The order of the low levels of BH₂⁵⁺ (isosceles triangle with apex angle 90°, R = 1 bohr)

Two electrons move in the continuum around fixed nuclei: H(1) and H(2) are each a distance R from B, at an angle of 90°, where R = 1. In atomic units Ĥ = h₁ + h₂ + 1/r₁₂, with h = −∇²/2 − 1/r_H(1) − 5/r_B − 1/r_H(2). Energies omit the nuclear repulsion, 2·5/1 + 1/1.414 ≈ 10.707. The point group is C2v, with H(1) at (0, 0.71, −0.51), B at (0, 0, 0.20) and H(2) at (0, −0.71, −0.51). Levels are numbered 1¹A₁, 2¹A₁, … in each sector. How much of their order can be proved?

Bounds are rounded outwards (lower ones down, upper ones up). Gaps come from the printed numbers.

The states of h below −1.19 are counted by the eigenvalues above 1 of its Birman–Schwinger kernel. Expanding that in 1950 Sturmians, with a bound on the rest, shows that eigenvalue number 31 is at most 0.927, so there are only 30: 13×a₁ + 7×b₂ + 7×b₁ + 3×a₂. Gaussian orbitals |i⟩ approximate those, and 3×b₁ + 3×b₂ + 6×a₁ + a₂ more allow for correlation. Bounds on their residuals prove h ≥ Σ eᵢ|i⟩⟨i| − 1.19(1 − P), where P projects on all 43. These are the main ones used below, with their radius about the centre of charge, their mean inverse distance from each kind of centre (which shows where they sit) and their e:

orbital | √⟨r²⟩ | ⟨1/r_H(1)⟩ | ⟨1/r_B⟩ | e
1a₁ | 0.396 | 1.01 | 5.00 | −14.510
2a₁ | 0.940 | 1.33 | 1.39 | −5.583
1b₂ | 0.975 | 1.18 | 1.31 | −5.235
1b₁ | 0.993 | 0.86 | 1.35 | −4.778
3a₁ | 1.2 | 0.69 | 1.35 | −4.448
2b₂ | 1.5 | 0.91 | 0.85 | −2.925
4a₁ | 1.7 | 0.76 | 0.74 | −2.732
5a₁ | 1.7 | 0.73 | 0.77 | −2.648

Without repulsion a configuration has its bare energy, the sum of its e. A state with an electron outside P is only known to lie above −14.510 − 1.19 = −15.700, a ceiling on every bound from these orbitals. Bazley's projection restores part of the repulsion: by Cauchy–Schwarz, 1/r₁₂ is at least the operator that is (Q r₁₂ Q)⁻¹ on a set Q of configurations and 0 elsewhere, so that replacement lowers every level. Here Q holds all 1849 products, and the true Ĥ in the same space gives upper bounds (38 s). Each gap is relative to the level's distance below the one-electron ion at −14.507.

level | leading configuration (uncertified) | its bare energy | lower | upper | gap
1¹A₁ | (1a₁)² 98% | −14.510 − 14.510 = −29.020 | −26.276 | −26.039 | 2.1%
1³A₁ | 1a₁ 2a₁ 98% | −14.510 − 5.583 = −20.093 | −19.021 | −19.001 | 0.45%
2¹A₁ | 1a₁ 2a₁ 96% | −14.510 − 5.583 = −20.093 | −18.866 | −18.801 | 1.5%
1³B₂ | 1a₁ 1b₂ 98% | −14.510 − 5.235 = −19.745 | −18.628 | −18.608 | 0.49%
1¹B₂ | 1a₁ 1b₂ 96% | −14.510 − 5.235 = −19.745 | −18.523 | −18.481 | 1.1%
1³B₁ | 1a₁ 1b₁ 97% | −14.510 − 4.778 = −19.288 | −18.156 | −18.140 | 0.44%
1¹B₁ | 1a₁ 1b₁ 95% | −14.510 − 4.778 = −19.288 | −18.044 | −18.007 | 1.1%
2³A₁ | 1a₁ 3a₁ 97% | −14.510 − 4.448 = −18.958 | −17.931 | −17.918 | 0.38%
3¹A₁ | 1a₁ 3a₁ 95% | −14.510 − 4.448 = −18.958 | −17.801 | −17.760 | 1.3%
2³B₂ | 1a₁ 2b₂ 96% | −14.510 − 2.925 = −17.435 | −16.679 | −16.654 | 1.2%
2¹B₂ | 1a₁ 2b₂ 93% | −14.510 − 2.925 = −17.435 | −16.662 | −16.630 | 1.5%
3³A₁ | 1a₁ 4a₁ 89% | −14.510 − 2.732 = −17.242 | −16.592 | −16.569 | 1.1%
4¹A₁ | 1a₁ 4a₁ 90% | −14.510 − 2.732 = −17.242 | −16.569 | −16.539 | 1.5%
4³A₁ | 1a₁ 5a₁ 86% | −14.510 − 2.648 = −17.158 | −16.496 | −16.475 | 1.1%

The same calculation puts every other level at −16.474 or above, so exactly 7·1 + 7·3 = 28 states lie lower, counting each level's spin and spatial degeneracy. The proved order is 1¹A₁ < 1³A₁ < 2¹A₁ < 1³B₂ < 1¹B₂ < 1³B₁ < 1¹B₁ < 2³A₁ < 3¹A₁ < {2³B₂, 2¹B₂} < {3³A₁, 4¹A₁} < 4³A₁, with overlapping enclosures in braces.

Separate Temple–Lehmann bounds with correlated Gaussians narrow 1¹A₁ to [−26.0507115, −26.0506973], 1³A₁ to [−19.005470, −19.005205], 2¹A₁ to [−18.81102, −18.81058], 1³B₂ to [−18.612096, −18.611964] and 3¹A₁ to [−17.76446, −17.76366].

Where one configuration makes up at least half of both a triplet and a singlet of the same symmetry, the best of these enclosures test Hund's rule. The means are those of the pure configuration in each spin:

configuration | levels | ⟨r₁₂⟩ | ⟨1/r₁₂⟩ | singlet − triplet | lower level
1a₁ 2a₁ | 1³A₁, 2¹A₁ | 1.04, 0.989 | 1.13, 1.37 | [0.194185, 0.194890] | triplet
1a₁ 1b₂ | 1³B₂, 1¹B₂ | 1.00, 0.945 | 1.18, 1.37 | [0.088964, 0.131096] | triplet
1a₁ 1b₁ | 1³B₁, 1¹B₁ | 0.996, 0.934 | 1.21, 1.41 | [0.096, 0.149] | triplet
1a₁ 3a₁ | 2³A₁, 3¹A₁ | 1.10, 1.07 | 1.08, 1.31 | [0.15354, 0.16734] | triplet
1a₁ 2b₂ | 2³B₂, 2¹B₂ | 1.47, 1.46 | 0.817, 0.858 | [−0.008, 0.049] | undecided
1a₁ 4a₁ | 3³A₁, 4¹A₁ | 1.71, 1.70 | 0.711, 0.747 | [0.000, 0.053] | undecided